Two-electron density-matrix bounds for sextet ReH⁺ at 2 Å, (7e, 7o)

The bond is stretched from 1.66 to 2 Å. H is the Coulomb Hamiltonian of 7 electrons in the 7 natural orbitals of a ⁶A₁ CASSCF/def2-SVP (core potential on Re) solution, with 4 inner orbitals (2 a₁, 1 b₁, 1 b₂) kept full. This finite model is defined by its integrals in double precision, and its lower bounds say nothing about the continuum.

Orbitals (C2v labels; main atomic weights):
1 (a₁): σ; H 1s 55%, Re 5d 23%
2 (a₁): σ on Re; Re 5d 60%, Re 6s 37%
3 (a₁), 4 (a₂): Re 5dδ
5 (b₁), 6 (b₂): Re 5dπ
7 (a₁): σ*; H 1s 43%, Re 6s 39%

The determinant Φ with occupations |2111110⟩ and unpaired spins up lies at −77.8072 hartree. E is H's lowest sextet eigenvalue, in millihartree (mEh) from there, and −E will be called the correlation energy. How closely does each positivity condition bound E, and what does it forbid?

Energy bounds are rounded outwards (lower ones down, upper ones up). The gaps and percentages that follow come from the printed numbers, and are rounded up where marked ≤.

⟨H⟩ is linear in the one- and two-electron density matrices (the moments), so its minimum under conditions that every state obeys is a lower bound, here certified in interval arithmetic. The minimizing moments are called the optimum. With annihilators a, occupations n = a†a and their total N, ⟨B†B⟩ ≥ 0 for any linear combination B of monomials aa (D), a†a† (Q) or a†a (G). With S_z = S = 5/2, the sum rules are ⟨X(N↑ − 6)⟩ = ⟨X(N↓ − 1)⟩ = ⟨XS₊⟩ = 0 for X = 1 or a†a. They fix 15 ↑↑, 6 ↑↓ and 0 ↓↓ electron pairs, and 0, 6 and 15 hole pairs. The 513 distinct moments fill blocks of these sizes.
operators | A₁ | A₂ | B₁ | B₂
D, Q, ΔS_z = 0 | 19 | 10 | 10 | 10
D, Q, ΔS_z = ±1 | 6 | 5 | 5 | 5
G, ΔS_z = 0 | 38 | 20 | 20 | 20
G, ΔS_z = ±1 | 19 | 10 | 10 | 10

H couples Φ by V = 46 mEh to a function with occupations |1111111⟩ that lies Δ = 200 above it, so those two alone reach about Δ/2 − √(V² + Δ²/4) = −10. Full CI (18 ⁶A₁ functions) gives a state Ψ with the leading weights |2111110⟩ 0.8919, |1111111⟩ 0.0576, |0111112⟩ 0.0496, |0211111⟩ 0.0008 and occupations 1.842, 1.001, 1.000, 1.000, 1.000, 1.000, 0.158. Ψ proves E ≤ −44.9835 and is numerically exact, so a lower bound's gap to that is its own slack.

In the ladder, Pauli caps each spin orbital at one electron. An eigenvalue is the least value of a condition's mean square over B with coefficients of norm 1, and the last column has those below −10⁻⁵ of the next two conditions, at each optimum.
conditions | E ≥ | gap | gap over −E | seconds | eigenvalues
D | −1282 | 1237.0165 | 2750% | 0.09 | Q −2.5, G −8.9
D+Pauli | −533 | 488.0165 | 1085% | 0.09 | Q −1.0, G −3.9
DQ | −50.05 | 5.0665 | 11% | 0.1 | G −0.051
DG | −44.9836 | 0.0001 | ≤ 0.00023% | 0.2 | –
DQG | −44.9836 | 0.0001 | ≤ 0.00023% | 0.2 | –

D alone lets orbital 1 [σ] hold 2.96 electrons, and Pauli closes 61% of the D gap.

The D+Pauli optimum violates Q, for example on orbitals 3, 4 [Re 5dδ]. For B = a†₃↑a†₄↑, B†B = (1−n₃↑)(1−n₄↑) = 1 − n₃↑ − n₄↑ + n₃↑n₄↑ has the rounded mean 0.000 in Ψ, but −0.972 in that optimum. In all, Q closes 99% of the D+Pauli gap. Imposing this inequality alone gives E ≥ −527, or 1.2% of the gain from Q. All of Q on these 2 orbitals gives E ≥ −516, or 3.5% of that gain.

The DQ optimum violates G, for example on orbitals 2 [σ on Re] and 7 [σ*]. Take B₁ = a†₇↑a₂↓ and B₂ = a†₇↑a₇↓.
rounded mean of | Ψ | DQ
B₁†B₁ = n₂↓(1−n₇↑) = n₂↓ − n₂↓n₇↑ | 0.000 | 0.002
B₂†B₂ = (1−n₇↑)n₇↓ = n₇↓ − n₇↑n₇↓ | 0.020 | −0.006
B₁†B₂ = (1 − n₇↑)a†₂↓a₇↓ | −0.001 | −0.025
The last column's −0.006 for B₂ is already impossible, and the cross term makes it worse. For B = B₁ + B₂, ⟨B†B⟩ = 0.002 − 0.006 − 2×0.025 = −0.054, against 0.018 in Ψ. In all, G closes 99.998% of the DQ gap. Imposing this 2×2 block alone gives E ≥ −48.94, or 22% of the gain from G. All of G on these 2 orbitals gives E ≥ −48.76, or 25% of that gain.

The optima's moments, here and above, are uncertified. In this selection, n with no arrow counts both spins, and S is an orbital's spin.
rounded mean of | Ψ | DQG | DQ
n₁ | 1.842 | 1.842 | 1.800
n₂ | 1.001 | 1.001 | 1.000
n₃, n₄, n₅, n₆ | 1.000 | 1.000 | 1.000
n₇ | 0.158 | 0.158 | 0.200
a†₇↑a†₇↓a₁↓a₁↑ | −0.210 | −0.210 | −0.234
S₃·S₄ | 0.250 | 0.250 | 0.245
S₃·S₅ | 0.250 | 0.250 | 0.227

So −44.9836 ≤ E ≤ −44.9835.